Choosing moments to bound the energy of a seven-site cluster with 12 bonds in the Hubbard model

The seven sites have one orbital each, and the 12 bonds are 1–2–…–7, 1–3, 1–4, 1–5, 2–4, 2–5 and 4–7. The Hamiltonian is H = −t Σ hᵢⱼ + U Σ nᵢ↑nᵢ↓, where hᵢⱼ = Σσ (c†ᵢσ cⱼσ + h.c.) hops along a bond. Here t = 1 and U = 2, so energies are in units of t.

E₀ is the lowest energy of this finite lattice model with eight electrons. Which of 11 families of constraints raise a lower bound on it most cheaply?

Bounds are rounded outwards (lower ones down, upper ones up), and in the table of candidates, shares between 1.5% and 2% are rounded down. Unless stated otherwise, gaps and percentages come from the printed numbers.

The one-electron levels are −3.790, −1.218, −0.217, 0.661, 1, 1.387 and 2.177, so eight free electrons close a shell below a gap of 0.339, at a total of −9.13. With the interaction, the best determinant found, with Sᶻ = 1, gives E₀ ≤ −4.66915, and a Lanczos vector of spin 0 over 1225 determinants gives E₀ ≤ −4.95613. Their difference, 0.28698, serves as the correlation energy.

A ground state makes the matrix ⟨A†B⟩ positive semidefinite for A, B in any list of operators, and has ⟨A†(Σnᵢ − 8)⟩ = 0, so the least ⟨H⟩ under these conditions is a lower bound. The first list has 1, cᵢσ, nᵢ, nᵢ↑nᵢ↓, cᵢ↑cᵢ↓, the spins Sᵢ and their adjoints. Averaging over spin rotations and the symmetry (1↔2) leaves 123 unknown moments, and the bound is −6.82331. No state has the optimal moments found. They make site 4 empty, single and double with probabilities p₀ = 0.000, p₁ = 1.000 and p₂ = 0.000, for which Cauchy–Schwarz limits √(⟨h₁₄⟩² + ⟨h₂₄⟩² + ⟨h₃₄⟩² + ⟨h₄₅⟩² + ⟨h₄₇⟩²) to √(8p₁)(√p₀ + √p₂) = 0.00, yet they have √(0.596² + 0.596² + 0.450² + 0.219² + 1.389²) = 1.70.

At site 3 the equations of motion are
  [c₃↑, H] = −c₁↑ − c₂↑ − c₄↑ + 2n₃↓c₃↑,
  [n₃↓c₃↑, H] = 2n₃↓c₃↑ − (n₃↓c₁↑ − S⁻₃c₁↓ + c†₁↓c₃↑c₃↓) − (n₃↓c₂↑ − S⁻₃c₂↓ + c†₂↓c₃↑c₃↓) − (n₃↓c₄↑ − S⁻₃c₄↓ + c†₄↓c₃↑c₃↓).
They suggest some of these 11 candidates, each taken together with adjoints, spin-rotated images and i ↔ j:
- Hubbard operators: nᵢ↓cᵢ↑ on the 7 sites
- hops: Σσ c†ᵢσ cⱼσ on the 12 bonds
- spin-flip hops: c†ᵢ↑cⱼ↓ on the 12 bonds
- spin-dressed electrons: Sᶻᵢcⱼ↑ + S⁻ᵢcⱼ↓ on the 12 bonds
- charge-dressed electrons: nᵢcⱼ↑ on the 12 bonds
- pair-dressed holes: c†ⱼ↓cᵢ↑cᵢ↓ on the 12 bonds
- spin-dressed Hubbard operators: Sᶻᵢ(nⱼ↓ − ½)cⱼ↑ + S⁻ᵢ(nⱼ↑ − ½)cⱼ↓ on the 12 bonds
- distant spin dressings: Sᶻᵢcₖ↑ + S⁻ᵢcₖ↓ on the 8 pairs i, k two bonds apart
- distant hops: c†ᵢσ cₖσ′ on the 8 pairs i, k two bonds apart
- three-site density matrices: ρ ⪰ 0 on the 19 connected triples
- stationarity conditions: ⟨[H, A†B]⟩ = 0, true of any eigenstate, for A and B of the form cᵢ↑ or nᵢ↓cᵢ↑

Each round tries every candidate left. The table gives the share of the remaining gap that it closes, and in brackets the moments that it adds. Of those that close at least 2% and a third of the round's largest share, the best per added moment is kept. A row ends when its family is kept. We stop after six rounds. Figures for sets whose bounds aren't printed use unrounded values.

candidate | round 1 | round 2 | round 3 | round 4 | round 5 | round 6
Hubbard operators | 68% (47)
hops | 16% (176) | 0% (159) | 4% (135) | 1% (111) | 3% (72) | 3% (51)
spin-flip hops | 0.3% (136) | 0% (119) | 1% (89) | <0.1% (79) | 0.1% (58) | 0.1% (37)
spin-dressed electrons | 0% (238) | 69% (266)
charge-dressed electrons | 25% (223) | 20% (251) | 23% (377) | 17% (443)
pair-dressed holes | 30% (211) | 8% (269) | 14% (389) | 9% (463) | 22% (589)
spin-dressed Hubbard operators | 0% (274) | 16% (266) | 22% (378) | 16% (538) | 19% (716) | 18% (894)
distant spin dressings | 0% (133) | 19% (161) | 45% (277)
distant hops | 3% (146) | 0% (134) | 1% (102) | 0.2% (80) | 2% (57) | 3% (57)
three-site density matrices | 51% (918) | 43% (874) | 24% (718) | 10% (682) | 15% (554) | 19% (401)
stationarity conditions | 0% (61) | 1% (44) | 1.8% (44) | 0.4% (44) | 0.4% (44) | 4% (0)

round | added | moments | largest block | seconds for the kept set | E₀ ≥ | gap/correlation energy
1 | Hubbard operators | 170 | 12 | 0.04 | −5.55983 | 210%
2 | spin-dressed electrons | 436 | 29 | 0.1 | −5.14381 | 65%
3 | distant spin dressings | 713 | 41 | 0.6 | −5.05869 | 36%
4 | charge-dressed electrons | 1156 | 58 | 1.9 | −5.04176 | 30%
5 | pair-dressed holes | 1745 | 75 | 3.9 | −5.02272 | 23%
6 | three-site density matrices | 2146 | 75 | 7.2 | −5.01009 | 19%

The spin-dressed electrons work together with the Hubbard operators: they raise the bound by under 0.001 in round 1, but by 0.41602 in round 2. Once the spin-dressed electrons are in, the gain from three-site density matrices falls from 0.260 to 0.046. Leaving one family out of the final set multiplies its gap by 5.3 (Hubbard operators), 3.7 (spin-dressed electrons), 1.66 (distant spin dressings), 1.31 (charge-dressed electrons), 1.35 (pair-dressed holes) and 1.23 (three-site density matrices).

Here are some uncertified moments of the optima found, beside the symmetry-averaged trial state's. Spin correlations are left out where the energy needn't fix them yet.

moment | round 1 | round 2 | round 6 | trial state
⟨n₁⟩ | 1.042 | 1.071 | 1.077 | 1.065
⟨n₃⟩ | 1.119 | 1.143 | 1.154 | 1.137
⟨n₄⟩ | 1.082 | 1.070 | 1.039 | 1.032
⟨n₅⟩ | 1.173 | 1.165 | 1.177 | 1.187
⟨n₆⟩ | 1.282 | 1.238 | 1.226 | 1.247
⟨n₇⟩ | 1.260 | 1.243 | 1.249 | 1.266
⟨n₁↑n₁↓⟩ | 0.111 | 0.168 | 0.174 | 0.172
⟨n₃↑n₃↓⟩ | 0.167 | 0.205 | 0.220 | 0.212
⟨n₄↑n₄↓⟩ | 0.173 | 0.199 | 0.194 | 0.200
⟨n₅↑n₅↓⟩ | 0.252 | 0.272 | 0.288 | 0.303
⟨n₆↑n₆↓⟩ | 0.315 | 0.302 | 0.298 | 0.322
⟨n₇↑n₇↓⟩ | 0.319 | 0.316 | 0.328 | 0.347
⟨h₁₂⟩ | 0.371 | 0.201 | 0.156 | 0.130
⟨h₁₃⟩ | 0.719 | 0.720 | 0.683 | 0.698
⟨h₁₄⟩ | 0.490 | 0.538 | 0.575 | 0.599
⟨h₁₅⟩ | 0.762 | 0.799 | 0.805 | 0.822
⟨h₃₄⟩ | 0.560 | 0.491 | 0.529 | 0.486
⟨h₄₅⟩ | 0.261 | 0.253 | 0.165 | 0.120
⟨h₄₇⟩ | 1.239 | 1.260 | 1.309 | 1.359
⟨S₁·S₂⟩ | – | 0.121 | 0.125 | 0.124
⟨S₁·S₃⟩ | – | −0.178 | −0.143 | −0.278
⟨S₁·S₄⟩ | – | −0.056 | −0.064 | −0.132
⟨S₁·S₅⟩ | – | −0.107 | −0.100 | −0.090
⟨S₃·S₄⟩ | – | 0.022 | 0.012 | 0.020
⟨S₄·S₅⟩ | – | −0.028 | −0.001 | 0.011

With the multipliers checked in interval arithmetic, the families kept give −5.01009 ≤ E₀ ≤ −4.95613. For other values of U, here is the bracket with the first list and Hubbard operators, and the share of it that one more family closes.

U | −8 | −2 | 1 | 4 | 8 | 16
E₀ ≤ | −35.117 | −14.725 | −6.774 | −1.829 | 3.196 | 11.817
E₀ ≥ | −36.065 | −15.037 | −7.105 | −2.906 | 1.691 | 10.115
hops | 0% | 0% | 0% | 0% | 0% | 0%
spin-flip hops | 0% | 0% | 0% | 0% | 0% | 0%
spin-dressed electrons | 22% | 46% | 69% | 65% | 67% | 72%
charge-dressed electrons | 68% | 61% | 25% | 20% | 30% | 46%
pair-dressed holes | 29% | 30% | 17% | 4% | 3% | 2%
spin-dressed Hubbard operators | 17% | 21% | 19% | 20% | 31% | 46%
distant spin dressings | 2% | 13% | 23% | 22% | 21% | 16%
distant hops | 0% | 0% | 0% | 0% | 0% | 0%
three-site density matrices | 66% | 54% | 45% | 47% | 58% | 70%
stationarity conditions | 1% | 1% | 0.3% | 1% | 0.4% | 0.2%